The anatomy of a DQG certificate for thionitrous acid (HSNO), (4e, 4o)

The model geometry is planar Cs, with these bond lengths in Å: N–S 1.87; N–O 1.16; S–H 1.35. Angles: O–N–S 116°, H–S–N 90°. Dihedral: H–S–N–O 180°. H is the Coulomb Hamiltonian of 4 electrons in the 4 natural orbitals of a ¹A′ CASSCF/cc-pVDZ solution, with 14 inner orbitals (12 a′, 2 a″) kept full. This finite model is defined by its integrals in double precision, and its lower bounds say nothing about the continuum.

Orbitals (Cs labels; main atomic weights):
1 (a′): σ(N–S); N 2p 50%, S 3p 47%
2 (a″): π(N–O); O 2p 58%, N 2p 41%
3 (a″): π*(N–O); N 2p 56%, O 2p 41%
4 (a′): σ*(N–S); S 3p 45%, N 2p 37%

The determinant Φ with occupations |2200⟩ lies at −527.3252 hartree. E is H's lowest singlet eigenvalue, in millihartree (mEh) from there, and −E will be called the correlation energy. Which spin and symmetry blocks of the D, Q and G conditions carry the lower bound, and which squares hold its slack?

Energy bounds are rounded outwards (lower ones down, upper ones up). The gaps and percentages that follow come from the printed numbers, except the channels' shares in Φ and Ψ, which are rounded to add up to 100%.

⟨H⟩ is linear in the one- and two-electron density matrices (the moments), so its minimum under conditions that every state obeys is a lower bound, here certified in interval arithmetic. The minimizing moments are called the optimum. With annihilators a, occupations n = a†a and their total N, ⟨B†B⟩ ≥ 0 for any linear combination B of monomials aa (D), a†a† (Q) or a†a (G). For aaa (T1) or a†aa (T2), the three-electron terms cancel in ⟨B†B + BB†⟩ ≥ 0. T2′ is ⟨B†B + CC†⟩ ≥ 0, where C is of type a†aa and B adds single annihilators to it. The moments are spin-invariant, and obey the sum rules ⟨X(N − 4)⟩ = ⟨XS_z⟩ = 0 for X = 1 or a†a. So the 4 electrons form 3 singlet and 3 triplet pairs, as do the 4 holes. The singlet operators are P(p,q) = (a_p↑a_q↓ + a_q↑a_p↓)/√2, P(p,p) = a_p↑a_p↓ and C(p,q) = (a†_p↑a_q↑ + a†_p↓a_q↓)/√2, and the triplets are represented by R(p,q) = a_p↑a_q↑ and M(p,q) = a†_p↑a_q↓. Each condition thus splits into a singlet and a triplet channel, which are matrices with a row for each operator.

Full CI (12 ¹A′ functions) gives a state Ψ with the leading weights |2200⟩ 0.924, |2020⟩ 0.044, |0202⟩ 0.027, |1111⟩ 0.0030, |0022⟩ 0.0015 and occupations 1.940, 1.905, 0.095, 0.060. Ψ proves E ≤ −75.5196 and is numerically exact, so a lower bound's gap to that is its own slack. DQG gives E ≥ −77.496 in 0.07 s, a gap of 1.9764 mEh, or 2.6% of the correlation energy.

The multipliers found write H − L = Σ w B†B, with L the bound and w ≥ 0 in mEh, up to the sum rules and the spin average. So in Φ the squares add up to −L = 77.496 mEh. These are the largest, with the leading terms of each normalized B (all such details are uncertified).
block | terms of B that annihilate Φ | its other terms | w | ⟨B†B⟩ in Φ | product
G singlet A′ | 0.79 C(2,3) − 0.31 C(4,4) + 0.29 C(3,3) | 0.29 C(2,2) − 0.29 C(1,1) + 0.17 C(3,2) + … | 774 | 0.032 | 24.8
G singlet A′ | 0.92 C(1,4) − 0.18 C(2,3) + 0.18 C(3,3) + … | 0.17 C(4,1) − 0.13 C(1,1) + 0.13 C(2,2) − 0.09 C(3,2) | 609 | 0.036 | 21.9
G triplet A′ | 0.92 M(1,4) − 0.27 M(2,3) − 0.18 M(3,3) + … | −0.17 M(4,1) + 0.09 M(3,2) | 333 | 0.035 | 11.7
G triplet A′ | 0.90 M(2,3) + 0.32 M(1,4) + 0.19 M(3,3) + … | −0.19 M(3,2) − 0.03 M(4,1) | 287 | 0.037 | 10.6
That is 89% of the sum.

In Ψ they add up to the gap, and the bound would be exact if every B annihilated Ψ. These are the largest there.
block | terms of B that annihilate Φ | its other terms | w | ⟨B†B⟩ in Ψ | product
G singlet A″ | 0.53 C(1,2) + 0.52 C(3,4) − 0.42 C(2,1) + … | 0.01 C(3,1) + … | 49.4 | 0.015 | 0.741
G singlet A′ | 0.79 C(2,3) − 0.31 C(4,4) + 0.29 C(3,3) | 0.29 C(2,2) − 0.29 C(1,1) + 0.17 C(3,2) + … | 774 | 0.00035 | 0.271
G singlet A′ | 0.92 C(1,4) − 0.18 C(2,3) + 0.18 C(3,3) + … | 0.17 C(4,1) − 0.13 C(1,1) + 0.13 C(2,2) − 0.09 C(3,2) | 609 | 0.00034 | 0.207
D triplet A′ | 1.00 R(1,4) + … | none above 0.01 | 306 | 0.00035 | 0.107
That is 67% of the sum.

Each channel's share of those two sums, over all its squares before rounding, and the bound without it:
channel | rows | in Φ | in Ψ | E ≥ without it | factor on the gap
D singlet | 10 | 6% | 9% | −78.76 | ×1.64
D triplet | 6 | < 1% | 7% | −77.496 | ×1.00
Q singlet | 10 | 3% | 4% | −78.24 | ×1.38
Q triplet | 6 | < 1% | 7% | −77.496 | ×1.00
G singlet | 16 | 62% | 62% | −149.8 | ×37.6
G triplet | 16 | 29% | 11% | −80.16 | ×2.35

Without the G singlet, the optimum violates G, for example on orbitals 1 [σ(N–S)], 2 [π(N–O)], 3 [π*(N–O)] and 4 [σ*(N–S)]. Take B₁ = a†₄↓a₁↓, B₂ = a†₃↑a₂↑ and B₃ = a†₁↑a₄↑.
rounded mean of | Ψ | optimum
B₁†B₁ = n₁↓(1−n₄↓) = n₁↓ − n₁↓n₄↓ | 0.970 | 0.927
B₂†B₂ = n₂↑(1−n₃↑) = n₂↑ − n₂↑n₃↑ | 0.952 | 0.927
B₃†B₃ = (1−n₁↑)n₄↑ = n₄↑ − n₁↑n₄↑ | 0.030 | 0.073
B₁†B₂ = a†₁↓a₄↓a†₃↑a₂↑ = −a†₁↓a†₃↑a₄↓a₂↑ | −0.005 | 0.000
B₁†B₃ = a†₁↓a₄↓a†₁↑a₄↑ = a†₁↑a†₁↓a₄↓a₄↑ | −0.166 | −0.260
B₂†B₃ = a†₂↑a₃↑a†₁↑a₄↑ = −a†₁↑a†₂↑a₄↑a₃↑ | 0.012 | 0.260
For B = B₁ − B₂ + 3B₃, the last column gives ⟨B†B⟩ = 0.927 + 0.927 + 9×0.073 − 2×0.000 − 6×0.260 − 6×0.260 = −0.609, against 1.134 in Ψ.

Without the G triplet, the optimum violates G, for example on orbitals 1 [σ(N–S)], 2 [π(N–O)], 3 [π*(N–O)] and 4 [σ*(N–S)]. Take B₁ = a†₄↑a₁↓, B₂ = a†₃↑a₂↓ and B₃ = a†₁↑a₄↓.
rounded mean of | Ψ | optimum
B₁†B₁ = n₁↓(1−n₄↑) = n₁↓ − n₁↓n₄↑ | 0.969 | 0.965
B₂†B₂ = n₂↓(1−n₃↑) = n₂↓ − n₂↓n₃↑ | 0.952 | 0.951
B₃†B₃ = (1−n₁↑)n₄↓ = n₄↓ − n₁↑n₄↓ | 0.029 | 0.032
B₁†B₂ = a†₁↓a₄↑a†₃↑a₂↓ = −a†₁↓a†₃↑a₄↑a₂↓ | −0.007 | −0.006
B₁†B₃ = a†₁↓a₄↑a†₁↑a₄↓ = −a†₁↑a†₁↓a₄↓a₄↑ | 0.166 | 0.178
B₂†B₃ = a†₂↓a₃↑a†₁↑a₄↓ = −a†₁↑a†₂↓a₄↓a₃↑ | −0.019 | −0.096
For B = B₁ − B₂ − 7B₃, the last column gives ⟨B†B⟩ = 0.965 + 0.951 + 49×0.032 + 2×0.006 − 14×0.178 − 14×0.096 = −0.340, against 0.766 in Ψ.

Without the D singlet, the optimum violates D, for example on orbitals 2 [π(N–O)], 3 [π*(N–O)] and 4 [σ*(N–S)]. Take B₁ = a₂↓a₂↑, B₂ = a₃↓a₃↑ and B₃ = a₄↓a₄↑.
rounded mean of | Ψ | optimum
B₁†B₁ = n₂↑n₂↓ | 0.951 | 0.950
B₂†B₂ = n₃↑n₃↓ | 0.046 | 0.049
B₃†B₃ = n₄↑n₄↓ | 0.028 | 0.032
B₁†B₂ = a†₂↑a†₂↓a₃↓a₃↑ | −0.208 | −0.213
B₁†B₃ = a†₂↑a†₂↓a₄↓a₄↑ | −0.004 | −0.033
B₂†B₃ = a†₃↑a†₃↓a₄↓a₄↑ | 0.002 | −0.013
For B = B₁ + 4B₂ + 2B₃, the last column gives ⟨B†B⟩ = 0.950 + 16×0.049 + 4×0.032 − 8×0.213 − 4×0.033 − 16×0.013 = −0.182, against 0.151 in Ψ.

Without the Q singlet, the optimum violates Q, for example on orbitals 1 [σ(N–S)], 2 [π(N–O)] and 3 [π*(N–O)]. Take B₁ = a†₃↑a†₃↓, B₂ = a†₂↑a†₂↓ and B₃ = a†₁↑a†₁↓.
rounded mean of | Ψ | optimum
B₁†B₁ = (1−n₃↑)(1−n₃↓) = 1 − n₃↑ − n₃↓ + n₃↑n₃↓ | 0.951 | 0.951
B₂†B₂ = (1−n₂↑)(1−n₂↓) = 1 − n₂↑ − n₂↓ + n₂↑n₂↓ | 0.046 | 0.047
B₃†B₃ = (1−n₁↑)(1−n₁↓) = 1 − n₁↑ − n₁↓ + n₁↑n₁↓ | 0.028 | 0.031
B₁†B₂ = a₃↓a₃↑a†₂↑a†₂↓ = a†₂↑a†₂↓a₃↓a₃↑ | −0.208 | −0.211
B₁†B₃ = a₃↓a₃↑a†₁↑a†₁↓ = a†₁↑a†₁↓a₃↓a₃↑ | −0.008 | −0.037
B₂†B₃ = a₂↓a₂↑a†₁↑a†₁↓ = a†₁↑a†₁↓a₂↓a₂↑ | 0.002 | −0.013
For B = B₁ + 4B₂ + 2B₃, the last column gives ⟨B†B⟩ = 0.951 + 16×0.047 + 4×0.031 − 8×0.211 − 4×0.037 − 16×0.013 = −0.217, against 0.135 in Ψ.

Dropping a single symmetry block of G gives these lower bounds, and factors on the gap.
symmetry | rows | singlet | triplet
A′ | 8 | −149.8 (×37.6) | −80.16 (×2.35)
A″ | 8 | −78.58 (×1.55) | −77.496 (×1.00)

Adding three-index channels to DQG, one at a time:
added | rows | E ≥ | gap closed | seconds
T1 doublet | 20 | −75.787 | 86% | 0.08
T1 quartet | 4 | −77.496 | 0% | 0.07
T2′ doublet | 68 | −75.5881 | 97% | 0.1
T2′ quartet | 24 | −75.787 | 86% | 0.08
all four | 116 | −75.5877 | 97% | 0.2